Proving Temple's hypothesis for ¹Σ⁺, ³Σ⁺ and ³Π in LiHe₂H⁶⁺ (line, R = 0.8 bohr)

Two electrons move in the continuum around fixed nuclei: Li, H, He(1) and He(2) lie on a line in that order, with spacing R, where R = 0.8. In atomic units Ĥ = h₁ + h₂ + 1/r₁₂, with h = −∇²/2 − 3/r_Li − 1/r_H − 2/r_He(1) − 2/r_He(2). Energies omit the nuclear repulsion, 2/0.8 + 3/0.8 + 4/0.8 + 2/1.6 + 6/1.6 + 6/2.4 = 18.75. The point group is C∞v, of whose rotations about the z axis only multiples of 45° are used to sort the states. In each of the sectors ¹Σ⁺ (totally symmetric), ³Σ⁺ and ³Π (transforming like x), the levels are E₀ ≤ E₁ ≤ …, with each multiplet counted once. How much repulsion must a bound on E₁ keep for Temple's inequality to bound E₀?

Bounds are rounded outwards (lower ones and ρ down, upper ones up). Gaps and widths come from the printed numbers, and the gaps are rounded up.

For a normalized ψ of K symmetrized correlated Gaussians, λ = ⟨Ĥ⟩ is an upper bound and r = (Ĥ − λ)ψ is the residual. If λ < ρ ≤ E₁, then (Ĥ − E₀)(Ĥ − ρ) ≥ 0, which gives Temple's E₀ ≥ λ − ‖r‖²/(ρ − λ). Even with half its kinetic energy, h is certified to stay above −14.4. So with T the electrons' kinetic energy and any s > 0, Ĥ + c ≥ (T + s)/2 for c = 28.8 + s/2. Dividing the product by Ĥ + c discounts the residual's short wavelengths, and gives the weighted bound E₀ ≥ λ − μ(ρ + c)/(ρ − λ) for a certified μ ≥ 2⟨r|(T + s)⁻¹|r⟩. Both norms are rounded up far enough to cover the rounding of λ.

The states of h below −2.09 are counted by the eigenvalues above 1 of its Birman–Schwinger kernel. Expanding that in 1540 Sturmians, with a bound on the rest, shows that eigenvalue number 18 is at most 0.968, so there are only 17: 7×σ + 4×π + δ. Gaussian orbitals |i⟩ approximate those, and 2×σ + 2×π more, marked °, allow for correlation. Bounds on their residuals prove h ≥ Σ eᵢ|i⟩⟨i| − 2.09(1 − P), where P projects on all 23. These are the main ones used below, with their radius about the centre of charge, their mean inverse distance from each kind of centre (which shows where they sit) and their e:

orbital | √⟨r²⟩ | ⟨1/r_Li⟩ | ⟨1/r_H⟩ | ⟨1/r_He(1)⟩ | ⟨1/r_He(2)⟩ | e
1σ | 1.03 | 2.36 | 1.53 | 1.02 | 0.60 | −8.123
2σ | 1.04 | 1.17 | 1.05 | 1.92 | 1.37 | −7.330
3σ | 1.25 | 0.93 | 1.23 | 1.17 | 1.59 | −5.249
1π | 1.31 | 0.76 | 0.95 | 0.90 | 0.66 | −4.232
4σ | 1.6 | 0.78 | 0.85 | 1.21 | 0.84 | −3.552
5σ | 1.9 | 0.84 | 0.90 | 0.61 | 0.55 | −3.328
2π | 1.7 | 0.75 | 0.72 | 0.74 | 0.69 | −3.315
6σ | 2.0 | 0.76 | 0.66 | 0.62 | 0.72 | −2.692
3π | 2.5 | 0.48 | 0.57 | 0.56 | 0.48 | −2.358
6π° | 2.0 | 0.79 | 0.93 | 0.94 | 0.61 | −0.897

Without repulsion a configuration has its bare energy, the sum of its e. A state with an electron outside P is only known to lie above −8.123 − 2.09 = −10.213, a ceiling on every bound from these orbitals. Bazley's projection restores part of the repulsion: by Cauchy–Schwarz, 1/r₁₂ is at least the operator that is (Q r₁₂ Q)⁻¹ on a set Q of configurations and 0 elsewhere, so that replacement lowers every level. A bound is set either by an eigenvalue of the matrix inside Q or by something left outside. Q starts from the lowest two configurations. Each later step adds the lowest one outside if that holds the bound down, and otherwise the one that gains most at that step. The first few give a certificate: with their bare energies D on a diagonal and a rounded matrix M ≥ Q r₁₂ Q, completing squares in D + M⁻¹ − x leaves as many negative ones as there are eigenvalues below x. That is done with the exact M⁻¹ and shown rounded, without terms under 0.0005, and rounding M and x can leave it a little below the table's row for the same configurations. The conclusions use each table's last row, and not these short certificates. Each table also shows how far below λ the two bounds on E₀ fall with that ρ, rounded up.

¹Σ⁺ has 9·10/2 (σ⊗σ) + 6·7/2 (π⊗π) + 1·2/2 (δ⊗δ) = 67 configurations. With K = 256 (51 s), λ = −15.119136, ‖r‖² = 0.643, s = 5, c = 31.3 and μ = 3.43×10⁻⁵.

added to Q | its bare energy | ρ set by | ρ | ρ − λ | Temple gap | weighted gap
nothing |  | 1σ 2σ | −15.453 | −0.333864 | no bound | no bound
(1σ)² | −8.123 − 8.123 = −16.246 | Q's matrix | −15.236 | −0.116864 | no bound | no bound
1σ 2σ | −8.123 − 7.330 = −15.453 | (2σ)² | −14.660 | 0.459136 | 1.41 | 0.001244
(2σ)² | −7.330 − 7.330 = −14.660 | Q's matrix | −14.396 | 0.723136 | 0.890 | 0.000802
1σ 3σ | −8.123 − 5.249 = −13.372 | Q's matrix | −14.352 | 0.767136 | 0.839 | 0.000758
2σ 4σ | −7.330 − 3.552 = −10.882 | Q's matrix | −14.343 | 0.776136 | 0.829 | 0.000750
1σ 6σ | −8.123 − 2.692 = −10.815 | Q's matrix | −14.335 | 0.784136 | 0.821 | 0.000743
all 67 |  | Q's matrix | −14.253 | 0.866136 | 0.743 | 0.000676

In this order it takes two configurations to lift ρ above λ. For the first three, with x = −14.398:

rows of M | rows of M⁻¹, to four decimals | diagonal of D + M⁻¹ − x
0.991  −0.313  0.291 | 1.1518  0.2553  −0.2115 | −0.6962
−0.313  1.161  −0.303 | 0.2553  0.9777  0.1821 | −0.0773
0.291  −0.303  1.219 | −0.2115  0.1821  0.9161 | 0.6541

The quadratic form is about −0.696(v₁ − 0.367v₂ + 0.304v₃)² + 0.718(v₃ + 0.145v₂)² + 0.0011v₂². Outside Q nothing is below 1σ 3σ at −13.372, so E₁ ≥ −14.398, against the table's −14.396.

³Σ⁺ has 9·8/2 (σ⊗σ) + 6·5/2 (π⊗π) = 51 configurations. With K = 256 (49 s), λ = −14.819990, ‖r‖² = 0.470, s = 5, c = 31.3 and μ = 1.63×10⁻⁵.

added to Q | its bare energy | ρ set by | ρ | ρ − λ | Temple gap | weighted gap
nothing |  | 1σ 3σ | −13.372 | 1.447990 | 0.325 | 0.000202
1σ 2σ | −8.123 − 7.330 = −15.453 | 1σ 3σ | −13.372 | 1.447990 | 0.325 | 0.000202
1σ 3σ | −8.123 − 5.249 = −13.372 | Q's matrix | −12.754 | 2.065990 | 0.228 | 0.000147
1σ 4σ | −8.123 − 3.552 = −11.675 | Q's matrix | −12.742 | 2.077990 | 0.227 | 0.000146
2σ 4σ | −7.330 − 3.552 = −10.882 | Q's matrix | −12.735 | 2.084990 | 0.226 | 0.000146
1σ 6σ | −8.123 − 2.692 = −10.815 | Q's matrix | −12.730 | 2.089990 | 0.225 | 0.000145
1σ 5σ | −8.123 − 3.328 = −11.451 | Q's matrix | −12.725 | 2.094990 | 0.225 | 0.000145
all 51 |  | Q's matrix | −12.698 | 2.121990 | 0.222 | 0.000143

Dropping the repulsion already gives ρ > λ. For the first three, with x = −12.743:

rows of M | rows of M⁻¹, to four decimals | diagonal of D + M⁻¹ − x
1.743  −0.274  0.134 | 0.5902  0.0915  −0.0267 | −2.1198
−0.274  1.673  −0.324 | 0.0915  0.6329  0.1041 | 0.0039
0.134  −0.324  1.852 | −0.0267  0.1041  0.5601 | 1.6281

The quadratic form is about −2.120(v₁ − 0.043v₂ + 0.013v₃)² + 1.628(v₃ + 0.063v₂)² + 0.0013v₂². Outside Q nothing is below 2σ 3σ at −12.579, so E₁ ≥ −12.743, against the table's −12.742.

³Π has 9·6 (σ⊗π) + 6·1 (π⊗δ) = 60 configurations. With K = 256 (83 s), λ = −11.65390, ‖r‖² = 0.444, s = 10, c = 33.8 and μ = 8.54×10⁻⁵. This ψ also reaches ³Φ, which Bazley's bound puts above −10.213.

added to Q | its bare energy | ρ set by | ρ | ρ − λ | Temple gap | weighted gap
nothing |  | 2σ 1π | −11.562 | 0.09190 | 4.84 | 0.02067
1σ 1π | −8.123 − 4.232 = −12.355 | 2σ 1π | −11.562 | 0.09190 | 4.84 | 0.02067
2σ 1π | −7.330 − 4.232 = −11.562 | 1σ 2π | −11.438 | 0.21590 | 2.06 | 0.00885
1σ 2π | −8.123 − 3.315 = −11.438 | Q's matrix | −10.971 | 0.68290 | 0.651 | 0.00286
2σ 3π | −7.330 − 2.358 = −9.688 | Q's matrix | −10.958 | 0.69590 | 0.639 | 0.00281
3σ 2π | −5.249 − 3.315 = −8.564 | Q's matrix | −10.951 | 0.70290 | 0.632 | 0.00278
2σ 6π° | −7.330 − 0.897 = −8.227 | Q's matrix | −10.947 | 0.70690 | 0.629 | 0.00277
all 60 |  | Q's matrix | −10.928 | 0.72590 | 0.612 | 0.00270

Dropping the repulsion already gives ρ > λ. For the first three, with x = −10.972:

rows of M | rows of M⁻¹, to four decimals | diagonal of D + M⁻¹ − x
1.590  −0.030  −0.242 | 0.6420  0.0006  0.0858 | −0.7410
−0.030  1.587  0.213 | 0.0006  0.6402  −0.0753 | 0.0502
−0.242  0.213  1.809 | 0.0858  −0.0753  0.5731 | 0.1071

The quadratic form is about −0.741(v₁ − 0.001v₂ − 0.116v₃)² + 0.117(v₃ − 0.643v₂)² + 0.0019v₂². Outside Q nothing is below 2σ 2π at −10.645, so E₁ ≥ −10.972, against the table's −10.971.

Below, E₀ is enclosed by λ and the smallest gap. Separate Ritz calculations bound E₁ from above. The width of E₀'s enclosure is given relative to the ionization energy (the ion's ground energy, from a separate trial function, less this level's upper bound: −8.120 + 15.119 = 6.999 for ¹Σ⁺, −8.120 + 14.819 = 6.699 for ³Σ⁺, −8.120 + 11.653 = 3.533 for ³Π).

sector | leading configurations of E₀ → E₁ (uncertified) | E₀ | width | E₁ | E₁ − E₀
¹Σ⁺ | (1σ)² (75%) → 1σ 2σ (72%) | [−15.119812, −15.119136] | 0.0097% | [−14.253, −14.092] | [0.866, 1.028]
³Σ⁺ | 1σ 2σ (99%) → 1σ 3σ (97%) | [−14.820133, −14.819990] | 0.0021% | [−12.698, −12.665] | [2.121, 2.156]
³Π | 1σ 1π (97%) → 2σ 1π (67%) | [−11.65660, −11.65390] | 0.076% | [−10.928, −10.905] | [0.725, 0.752]

The second Ritz value of ψ's Gaussians, −12.662 in ³Σ⁺ and −10.880 in ³Π, is above E₁ and would be a false ρ. The lowest triplet is ³Σ⁺, as the same methods give ³Π ≥ −11.65660, ³Δ ≥ −10.259 and at least −10.213 in every other sector.